Anticommutation bounds for the Kitaev model in a field on a ring of 5 with one edge capped

With Pauli matrices X, Y, Z on 6 sites, H is the sum of
3XᵢXⱼ on i–j = 1–2, 4–5
YᵢYⱼ on i–j = 1–5, 2–6, 3–4
2ZᵢZⱼ on i–j = 1–6, 2–3
−Zᵢ on every site
Bound its lowest eigenvalue E₀.

Bounds, including those on the stars' eigenvalues, are rounded outwards (lower ones down, upper ones up). Percentages come from the printed bounds.

The 13 terms alone give E₀ ≥ −2×3 − 9×1 − 2×2 = −19. If strings P anticommute in pairs, (Σ cP)² = Σ c². Split H into such groups, and add up their minima:
  3X₁X₂ + Y₂Y₆ + 2Z₂Z₃ ≥ −√14
  3X₄X₅ + Y₃Y₄ − Z₄ ≥ −√11
  Y₁Y₅ + 2Z₁Z₆ ≥ −√5
  the 5 terms left, one by one, ≥ −5
So E₀ ≥ −√14 − √11 − √5 − 5×1 ≥ −14.295.

Halving some terms between two groups does better:
  1.5X₁X₂ + 0.5Y₂Y₆ + 2Z₁Z₆ ≥ −√6.5
  1.5X₁X₂ + 0.5Y₂Y₆ + 2Z₂Z₃ ≥ −√6.5
  1.5X₄X₅ + 0.5Y₁Y₅ − Z₅ ≥ −√3.5
  1.5X₄X₅ + 0.5Y₃Y₄ − Z₄ ≥ −√3.5
  0.5Y₁Y₅ − Z₁ ≥ −√1.25
  0.5Y₃Y₄ − Z₃ ≥ −√1.25
  −Z₂ ≥ −1
  −Z₆ ≥ −1
So E₀ ≥ −2×√6.5 − 2×√3.5 − 2×√1.25 − 2×1 ≥ −13.077.

Or split H into stars, each with the field on a site and half of each of its bonds. Their lowest eigenvalues are at least −2.55 for {1,2}, −2.062 for {3,6} and −1.871 for {4,5}, so E₀ ≥ −12.966.

From above, take a stabilizer state with Z₃ = Z₆ = +1 and X₁X₂ = X₄X₅ = −1. The other 9 terms average 0, as each anticommutes with one of these (Y₁Y₅ with X₁X₂, Y₂Y₆ with Z₆, Y₃Y₄ with Z₃, Z₁Z₆ with X₁X₂, Z₂Z₃ with X₁X₂, Z₁ with X₁X₂, Z₂ with X₁X₂, Z₄ with X₄X₅, …). So E₀ ≤ −2×3 − 2×1 = −8.

Diagonalization certifies −9.55690 ≤ E₀ ≤ −9.55689. Relative to that upper bound, the groups are 37% off, the stars 36% and the stabilizer state 16%. A moment bound minimizes ⟨H⟩ requiring only ⟨O†O⟩ ≥ 0, for O in the span of 1 and:
  the 18 single Paulis (51 moments after symmetry): E₀ ≥ −13.346, 40% off
  the 13 terms, knowing only which anticommute (Lovász): E₀ ≥ −12.694, 33% off
  the terms, with their true products (65 moments): E₀ ≥ −9.796, 2.5% off
  + all strings on a site or bond (415 moments, 0.1 s): E₀ ≥ −9.577, 0.21% off
  + products of touching terms (459 moments, 0.1 s): E₀ ≥ −9.5614, 0.047% off
  + products of any two terms (661 moments, 0.4 s): E₀ ≥ −9.55690, <0.001% off

Uncertified means of each type of term:
term | Lovász | last relaxation | a ground state
XX | −0.619 | −0.793 | −0.793
YY | −0.248 | −0.231 | −0.231
ZZ | −0.875 | −0.516 | −0.516
Z | 0.790 | 0.340 | 0.340